Rydberg blockade on a 9-site fragment of the simple cubic lattice, at detuning Δ = 0

Among 9 atoms, the blockaded pairs are 1–6, 2–3, 2–5, 3–4, 3–6, 3–8, 4–7, 5–6, 6–7, 6–9, 8–9. No such pair may be doubly excited. In units of half the Rabi frequency, H = −Σ σˣᵢ − Δk on the allowed configurations, where k counts excited atoms and Δ = 0. Bound the lowest energy E₀.

Bounds, including those on Hψ/ψ, ⟨k⟩ and the cliques' levels, are rounded outwards (lower ones down, upper ones up). Widths come from the printed bounds.

Keeping the blockade only inside the cliques {1,6}, {2,5}, {3}, {4,7}, {8,9} enlarges the space, which can only lower the energy. Each clique is then a superatom whose drive grows as √size, with lowest level −√2 > −1.415 and −√1 = −1, so E₀ ≥ −4×1.415 − 1 = −6.66.

Off-diagonal elements are ≤ 0, so E₀ ≥ min Hψ/ψ for any ψ > 0 (Barta). The N(k) configurations with k excitations leave at most F(k) atoms free to be excited. Take ψ = 0.75ᵏ. Then Hψ/ψ (last column) is lowest for an excited set that leaves the most free:
k | N | such a set | its free atoms | F | −k/0.75 − 0.75F ≥
0 | 1 | {} | {1…9} | 9 | −6.75
1 | 9 | {1} | {2,3,4,5,7,8,9} | 7 | −6.59
2 | 25 | {1,5} | {3,4,7,8,9} | 5 | −6.42
3 | 29 | {1,5,7} | {3,8,9} | 3 | −6.25
4 | 13 | {1,3,5,7} | {9} | 1 | −6.09
5 | 1 | {1,3,5,7,9} | {} | 0 | −6.67
So this ψ gives E₀ ≥ −6.75. From above, ψ = 0.7ᵏ weights the rows by N×0.49ᵏ ≈ 1, 4.41, 6.00, 3.41, 0.749, 0.0282. The unrounded weights give ⟨k⟩ ≥ 1.909, so E₀ ≤ −(2/0.7)⟨k⟩ ≤ −5.45.

Now let ψ be any function of k. Barta gives E₀ ≥ −6.38 if every ratio r(k) = ψ(k+1)/ψ(k) has F(k)r(k) ≤ 6.38 − k/r(k−1). Rounding each down:
  r(0) = 6.38/9 → 0.708
  r(1) = (6.38 − 1/0.708)/7 → 0.709
  r(2) = (6.38 − 2/0.709)/5 → 0.711
  r(3) = (6.38 − 3/0.711)/3 → 0.72
  r(4) = (6.38 − 4/0.72)/1 → 0.824
and finally 6.38 − 5/0.824 ≈ 0.31 ≥ 0. This is a tridiagonal eigenproblem with squared off-diagonals (k+1)F(k) = 9, 14, 15, 12, 5. Rayleigh's upper bound replaces F(k) by its mean (k+1)N(k+1)/N(k), giving 9, 2²×25/9 ≈ 11.1, 3²×29/25 ≈ 10.4, 4²×13/29 ≈ 7.17, 5²×1/13 ≈ 1.92.

Or each excited atom brings its own factor:
atoms | neighbours | factor | true occupation ≈
1 | 1: {6} | 0.78 | 0.46
2, 4, 8 | 2: {3,5} | 0.62 | 0.16
5, 7, 9 | 5: {2,6} | 0.78 | 0.30
3 | 3: {2,4,6,8} | 0.78 | 0.16
6 | 6: {1,3,5,7,9} | 0.62 | 0.02
Of the 78 configurations, none is worse than the first of these three:
  {2,4,6,8} excited, none free: −4/0.62 ≥ −6.452
  {1,3,5,7,9} excited, none free: −5/0.78 ≥ −6.411
  none excited, all free: −5×0.78 − 4×0.62 ≥ −6.380
So E₀ ≥ −6.452, against −6.75 with one factor.

Barta's and Rayleigh's bounds, each optimized separately, with parameters counted after symmetry and widths relative to the 5.6108 that driving provably gains:
  ψ(k), from the two tridiagonal eigenvalues (5 parameters): [−6.3726, −5.4703], 16%
  a factor per excited atom (5 parameters): [−6.4032, −5.5893], 15%
  × a function of k (9 parameters): [−5.9741, −5.5929], 6.8%
  × a factor per free atom (13 parameters): [−5.6895, −5.6096], 1.4%
  × second-neighbour pair factors (17 parameters): [−5.6349, −5.6106], 0.43%
  eigenvector (all 78 configurations): [−5.6109, −5.6108]

Eigenvectors also give E₀ ≥ −5.129 at Δ = −0.25 and −6.1555 at 0.25. By concavity in Δ, the ground state's ⟨k⟩ lies between 4(5.6108 − 5.129) = 1.9272 and 4(6.1555 − 5.6108) = 2.1788.